Ising model on the pyrochlore lattice, with J₁, J₂, J₃, J₃′, J₅ and J₆

The infinite pyrochlore lattice has sites (0,0,0), (1,1,0), (1,0,1), (0,1,1), repeated with periods (2,2,0), (2,0,2) and (0,2,2), with metric R² = x² + y² + z². Each site has a spin σ = ±1, and H = Σ J σᵢσⱼ, counting each pair once, with couplings labelled by symmetry class.

class | R² | example | pairs per site
1 | 2 | (0,0,0) to (1,1,0) | 3
2 | 6 | (0,0,0) to (2,−1,1) | 6
3 | 8 | (0,0,0) to (−2,2,0), no site at its midpoint | 3
3′ | 8 | (0,0,0) to (2,2,0), a site at its midpoint | 3
5 | 14 | (0,0,0) to (3,2,1) | 12
6 | 16 | (0,0,0) to (4,0,0) | 3

Bound the ground-state energy per site, E₀, for (J₁, J₂, J₃, J₃′, J₅, J₆) = (8, 4, 1, 3, −2, 1), (8, −1, −7, 6, −6, 2), (−4, 1, 1, −2, 1, 1) and (10, −7, 5, 1, 1, 1).

With spatial averages C = ⟨σᵢσⱼ⟩, the energy per site is E = 3J₁C₁ + 6J₂C₂ + 3J₃C₃ + 3J₃′C₃′ + 12J₅C₅ + 3J₆C₆. An inequality that holds in every state of a small cluster can be averaged over all the cluster's symmetry images. That makes it a linear constraint on these moments in any configuration, periodic or not. Below, a, b, c, … are the values on a cluster's sites, in order, and brackets give the classes of their pairs. Each step adds a constraint that the last optimum violates, and minimizes E again. The steps were picked from a wider search, with the final certificate known.

For (8, 4, 1, 3, −2, 1), E = 24C₁ + 24C₂ + 3C₃ + 9C₃′ − 24C₅ + 3C₆. Term by term, E ≥ −87 at the moments (C₁, C₂, C₃, C₃′, C₅, C₆) = (−1, −1, −1, −1, 1, −1).
On the triangle a (0,0,0), b (1,1,0), c (3,−2,1) [ab in class 1; ac, bc in 5], ⟨(a+b−c)²⟩ = 3 + 2C₁ − 4C₅ ≥ 1, as the sum is odd, so L₁ = 1 + C₁ − 2C₅ ≥ 0. It was −2 at the last optimum; now linear programming gives E ≥ −63 at (−1, −1, −1, −1, 0, −1).
On the equilateral triangle a (2,2,0), b (1,0,1), c (3,1,2) [all pairs in class 2], (a+b+c)² ≥ 1 gives L₂ = 1 + 3C₂ ≥ 0. It was −2; now E ≥ −47 at (−1, −1/3, −1, −1, 0, −1).
On (0,0,0), (1,1,0), (2,2,0) [ab, bc in 1; ac in 3′], (a+b+c)² ≥ 1 gives L₃ = 1 + 2C₁ + C₃′ ≥ 0. It was −2; now E ≥ −35 at (0, −1/3, −1, −1, 1/2, −1).
On (0,0,0), (4,0,0), (2,3,1) [ac, bc in 5; ab in 6], (a+b−c)² ≥ 1 gives L₄ = 1 − 2C₅ + C₆ ≥ 0. It was −1; now E ≥ −32 at (0, −1/3, −1, −1, 1/2, 0).
On (0,0,0), (2,2,0), (2,0,2) [bc in 3; ab, ac in 3′], (a+b+c)² ≥ 1 gives L₅ = 1 + C₃ + 2C₃′ ≥ 0. It was −2; now E ≥ −61/2 at (−1/2, −1/3, −1, 0, 1/4, −1/2).
On (0,0,0), (1,1,0), (1,0,1) [all pairs in class 1], (a+b+c)² ≥ 1 gives L₆ = 1 + 3C₁ ≥ 0. It was −1/2; now E ≥ −29 at (−1/3, −1/3, −1/3, −1/3, 1/3, −1/3).
On a (2,1,−1), b (0,0,0), c (2,2,0), d (1,0,1), e (0,1,1) [ac, bd, be, de in 1; ab, ad, cd, ce in 2; ae, bc in 3′], ⟨(a+b+c+d+e)²⟩ = 5 + 8C₁ + 8C₂ + 4C₃′ ≥ 1, so L₇ = 1 + 2C₁ + 2C₂ + C₃′ ≥ 0. It was −2/3; now E ≥ −51/2 at (−1/6, −1/3, −1, 0, 5/12, −1/6).
On a (1,1,0), b (2,2,0), c (1,0,1), d (3,2,1), e (2,0,2), f (3,1,2), g (0,3,3) [ab, ac, bd, ce, df, ef in 1; ad, ae, bc, bf, cf, de in 2; af, be, cd in 3; ag, bg, cg, dg, eg, fg in 5], ⟨(a+b+c+d+e+f−3g)²⟩ = 15 + 12C₁ + 12C₂ + 6C₃ − 36C₅ ≥ 1, so L₈ = 7 + 6C₁ + 6C₂ + 3C₃ − 18C₅ ≥ 0. It was −13/2; now E ≥ −19 at (−1/3, −1/3, −1, 1/3, 0, −1).
The certificate is E + 19 = 3L₄ + 9L₇ + L₈, in which no term is negative. From above, a search of periodic cells suggests σ = −1 only at (0,2,−2), (1,3,−2), (0,0,0), (1,1,0), (−2,2,0), (3,3,0), (1,0,1), (0,1,1), (3,2,1), (−2,3,1), (−2,0,2), (3,1,2), (−1,0,3), (2,1,3), (1,2,3), (0,3,3), with periods (0,4,0), (4,0,4), (4,0,−4) (32-site cell). Per cell 48 of 96, 128 of 192, 32 of 96, 64 of 96, 128 of 384 and 64 of 96 pairs are antiparallel, and the moments are (0, −1/3, 1/3, −1/3, 1/3, −1/3), so E₀ = −19.
Relative to the ordering energy (a uniformly random configuration’s energy minus this one’s), 19, the gap went 358%, 232%, 147%, 84%, 68%, 61%, 53%, 34%, 0, and dropping one constraint reopens it to 18% (L₄), 32% (L₇) or 34% (L₈). The simpler choice of σ = −1 only where 2x + y ≡ 0, 3 mod 4 (8-site cell) has moments (−1/3, 1/3, −1/3, −1/3, 1/3, 1), so the certificate's nonzero terms are L₄ = 4/3 and L₇ = 2/3, and it lies 3·(4/3) + 9·(2/3) = 10 above the lower bound.

For (8, −1, −7, 6, −6, 2), E = 24C₁ − 6C₂ − 21C₃ + 18C₃′ − 72C₅ + 6C₆. With L₁ to L₈, E ≥ −87 at (1, 1, 1, −1, 1, 1).
On (−2,−2,0), (0,0,0), (1,0,1) [bc in 1; ab in 3′; ac in 5], (a+b−c)² ≥ 1 gives L₉ = 1 − C₁ + C₃′ − C₅ ≥ 0. It was −2; now E ≥ −75 at (−1/7, 1, 1, −5/7, 3/7, −1/7).
On (0,0,0), (−2,2,0), (1,0,1) [ac in 1; ab in 3; bc in 5], (a−b+c)² ≥ 1 gives L₁₀ = 1 + C₁ − C₃ − C₅ ≥ 0. It was −4/7; now E ≥ −63 at (−1/7, 1, 3/7, −5/7, 3/7, −1/7).
On (0,0,0), (2,2,0), (3,1,2) [bc in 2; ab in 3′; ac in 5], (a+b−c)² ≥ 1 gives L₁₁ = 1 − C₂ + C₃′ − C₅ ≥ 0. It was −8/7; now E ≥ −55 at (−1/12, −1/12, 1/2, −2/3, 5/12, −1/6).
On a (0,0,0), b (1,1,0), c (−1,−2,1), d (3,−2,1), e (2,0,2), add these lines, whose means follow the arrows:
  ab → C₁
  be − (ac + de) → −C₂
  ae → C₃′
  −(ad + bc + bd + ce) → −4C₅
  cd → C₆
Over 2⁵ states the least sum is −2, so L₁₂ = 2 + C₁ − C₂ + C₃′ − 4C₅ + C₆ ≥ 0. It was −1/2; now E ≥ −157/3 at (1/9, 1/9, 5/9, −1/3, 5/9, 5/9).
On (0,0,0), (4,0,0), (2,2,0) [bc in 3; ac in 3′; ab in 6], (a−b+c)² ≥ 1 gives L₁₃ = 1 − C₃ + C₃′ − C₆ ≥ 0. It was −4/9; now E ≥ −259/5 at (7/15, 1/5, 11/15, 1/5, 11/15, 7/15).
On (0,0,0), (2,3,1), (3,1,2) [bc in 2; ab, ac in 5], (b+c−a)² ≥ 1 gives L₁₄ = 1 + C₂ − 2C₅ ≥ 0. It was −4/15; now E ≥ −51 at (1, 1, 1, 1, 1, 1).
The certificate is E + 51 = 12L₁₀ + 12L₁₂ + 6L₁₃ + 6L₁₄ + 3(1 − C₃). Take σ = +1 everywhere. Per cell 0 of 12, 0 of 24, 0 of 12, 0 of 12, 0 of 48 and 0 of 12 pairs are antiparallel, which matches the optimum, so E₀ = −51.
Relative to the ordering energy, 51, the gap went 71%, 47%, 24%, 7.8%, 2.6%, 1.6%, 0, and dropping one constraint reopens it to 14% (L₁₀), 7.8% (L₁₂), 2.6% (L₁₃) or 1.6% (L₁₄). For general couplings the multipliers are 6J₁ + 24J₂ + 15J₃′ + 24J₅ + 15J₆ on L₄, 6J₁ + 12J₂ + 6J₃′ + 12J₅ + 6J₆ on L₁₀, −3J₁ − 12J₂ − 6J₃′ − 12J₅ − 6J₆ on L₁₂, 3J₁ + 12J₂ + 9J₃′ + 12J₅ + 6J₆ on L₁₃, −3J₁ − 6J₂ − 6J₃′ − 12J₅ − 6J₆ on L₁₄ and −9J₁ − 24J₂ − 3J₃ − 15J₃′ − 24J₅ − 12J₆ on (1 − C₃). Varying J₂ alone, the proof holds for −1 ≤ J₂ ≤ −7/8.

For (−4, 1, 1, −2, 1, 1), E = −12C₁ + 6C₂ + 3C₃ − 6C₃′ + 12C₅ + 3C₆. With L₁ to L₁₄, E ≥ −38 at (1, −1/3, −1, 1, −1, −1).
On (−1,−1,0), (0,0,0), (1,0,1) [ab, bc in 1; ac in 2], (a−b+c)² ≥ 1 gives L₁₅ = 1 − 2C₁ + C₂ ≥ 0. It was −4/3; now E ≥ −30 at (1, 1, −1, 1, −1, −1).
On (3,1,−2), (0,0,0), (2,3,1) [all pairs in class 5], (a+b+c)² ≥ 1 gives L₁₆ = 1 + 3C₅ ≥ 0. It was −2; now E ≥ −22 at (1, 1, −1, 1, −1/3, −1).
On the sites of L₅, (b+c−a)² ≥ 1 gives L₁₇ = 1 + C₃ − 2C₃′ ≥ 0. It was −2; now E ≥ −16 at (1, 1, −1, 0, −1/3, −1).
On the sites of L₄, (a+b+c)² ≥ 1 gives L₁₈ = 1 + 2C₅ + C₆ ≥ 0. It was −2/3; now E ≥ −14 at (1, 1, −1, 0, −1/3, −1/3).
On a (3,1,−2), b (1,3,−2), c (0,0,0), d (1,1,0), e (3,3,0), f (1,0,1), g (0,1,1), add:
  −2(cd + cf + cg + df + dg + fg) → −12C₁
  6(ab + ae + be) → 18C₃
  −6(ad + bd + de) → −18C₃′
  3(ac + af + bc + bg + ef + eg) → 18C₅
Over 2⁷ states the least sum is −18, so L₁₉ = 3 − 2C₁ + 3C₃ − 3C₃′ + 3C₅ ≥ 0. It was −3, but (1, 1, 1, 1, −1/3, −1/3) still reaches −14.
On a (0,−1,−1), b (0,0,0), c (−2,2,0), d (2,2,0), e (1,0,1), add:
  −(ab + be) → −2C₁
  ae + de → 2C₂
  −bc → −C₃
  −bd → −C₃′
  ac + ad + ce → 3C₅
  cd → C₆
Over 2⁵ states the least sum is −2, so L₂₀ = 2 − 2C₁ + 2C₂ − C₃ − C₃′ + 3C₅ + C₆ ≥ 0. It was −4/3; now E ≥ −12 at (1, 1, 1/3, 2/3, 0, −1).
The certificate is E + 12 = 3L₁₅ + (3/2)L₁₈ + (3/2)L₁₉ + (3/2)L₂₀. Take σ = −1 only at (0,0,0), (1,1,0), (2,2,0), (3,3,0), (1,0,1), (0,1,1), (3,2,1), (0,3,3), with periods (2,0,2), (2,4,−2), (−2,4,2) (16-site cell). Per cell 12 of 48, 48 of 96, 32 of 48, 16 of 48, 96 of 192 and 48 of 48 pairs are antiparallel, and the moments are (1/2, 0, −1/3, 1/3, 0, −1), so E₀ = −12.
Relative to the ordering energy, 12, the gap went 217%, 150%, 83%, 33%, 17%, 17%, 0, and dropping one constraint reopens it to 19% (L₁₅), 8.3% (L₁₈), 17% (L₁₉) or 17% (L₂₀). The simpler choice of σ = −1 only where x + y − z ≡ 0, 6 mod 8 (8-site cell) has moments (1/2, 0, 0, 0, 0, −1), so the certificate's nonzero term is L₁₉ = 2, and it lies (3/2)·2 = 3 above the lower bound.

For (10, −7, 5, 1, 1, 1), E = 30C₁ − 42C₂ + 15C₃ + 3C₃′ + 12C₅ + 3C₆. With L₁ to L₂₀, E ≥ −214/3 at (−1/3, 1, −1, 0, −2/9, −5/9).
On (0,0,0), (1,1,0), (2,−1,1) [ab in 1; ac, bc in 2], (a+b−c)² ≥ 1 gives L₂₁ = 1 + C₁ − 2C₂ ≥ 0. It was −4/3; now E ≥ −130/3 at (−1/3, 1/3, −1, 0, −2/9, −5/9).
On (0,0,0), (−2,2,0), (−2,0,2) [all pairs in class 3], (a+b+c)² ≥ 1 gives L₂₂ = 1 + 3C₃ ≥ 0. It was −2; now E ≥ −35 at (−1/3, 1/3, −1/3, −1/3, −1/3, −1/3).
On a (3,0,−1), b (2,−2,0), c (2,2,0), d (1,0,1), e (0,1,1), add:
  de → C₁
  −(ab + ac + bd + cd + ce) → −5C₂
  ad → C₃
  ae − be → 0, in class 5
  bc → C₆
Over 2⁵ states the least sum is −2, so L₂₃ = 2 + C₁ − 5C₂ + C₃ + C₆ ≥ 0. It was −2/3; now E ≥ −33 at (−1/3, 1/3, −1/3, −1/3, −1/3, 1/3).
On a (0,0,0), b (−2,2,0), c (2,2,0), d (1,0,1), e (−1,1,2), add:
  ad → C₁
  −(ae + be + cd + de) → −4C₂
  ab → C₃
  −ac → −C₃′
  bd + ce → 2C₅
  −bc → −C₆
Over 2⁵ states the least sum is −2, so L₂₄ = 2 + C₁ − 4C₂ + C₃ − C₃′ + 2C₅ − C₆ ≥ 0. It was −2/3; now E ≥ −31 at (−1/3, 7/27, −1/3, −1/3, −1/3, −1/27).
On a (0,0,0), b (1,1,0), c (2,2,0), d (2,−1,1), e (3,1,2) [ab, bc in 1; ad, bd, ce, de in 2; be in 3; ac in 3′; cd in a further class 4, with R² = 10; ae in 5], ⟨(a+b+c−d+e)²⟩ = 5 + 4C₁ − 4C₂ + 2C₃ + 2C₃′ + 2C₅ − 2C₄ ≥ 1, so 2 + 2C₁ − 2C₂ + C₃ + C₃′ + C₅ − C₄ ≥ 0. On a (2,−2,0), b (3,−1,0), c (0,0,0), d (1,1,0), e (0,1,1) [ab, cd, ce, de in 1; ac, bd in 3; ad, bc in 4; ae, be in 5], ⟨(a+b+c+d+e)²⟩ = 5 + 8C₁ + 4C₃ + 4C₅ + 4C₄ ≥ 1, so 1 + 2C₁ + C₃ + C₅ + C₄ ≥ 0. Adding these two cancels C₄ and leaves L₂₅ = 3 + 4C₁ − 2C₂ + 2C₃ + C₃′ + 2C₅ ≥ 0. It was −14/27; now E ≥ −29 at (−1/3, 1/3, −1/3, −1/3, 0, 1/3).
The certificate is E + 29 = (9/7)L₃ + (11/7)L₆ + (36/7)L₂₃ + (15/7)L₂₄ + (27/7)L₂₅. Take σ = −1 only at (0,0,0), (0,1,1), (2,0,2), (1,3,2), (3,0,3), (0,3,3), (1,1,4), (1,0,5), with periods (4,0,0), (0,4,0), (2,2,4) (16-site cell). Per cell 32 of 48, 32 of 96, 32 of 48, 32 of 48, 96 of 192 and 16 of 48 pairs are antiparallel, which matches the optimum, so E₀ = −29.
Relative to the ordering energy, 29, the gap went 146%, 49%, 21%, 14%, 6.9%, 0, and dropping one constraint reopens it to 3.9% (L₆), 14% (L₂₃), 6.9% (L₂₄) or 6.9% (L₂₅). Dropping just L₃ costs nothing. The simpler choice of σ = −1 only where 2x + y ≡ 0, 3 mod 4 (8-site cell) has moments (−1/3, 1/3, −1/3, −1/3, 1/3, 1), so the certificate's nonzero terms are L₂₃ = 2/3 and L₂₅ = 2/3, and it lies (36/7)·(2/3) + (27/7)·(2/3) = 6 above the lower bound.

The searches whose results were kept took 2 s.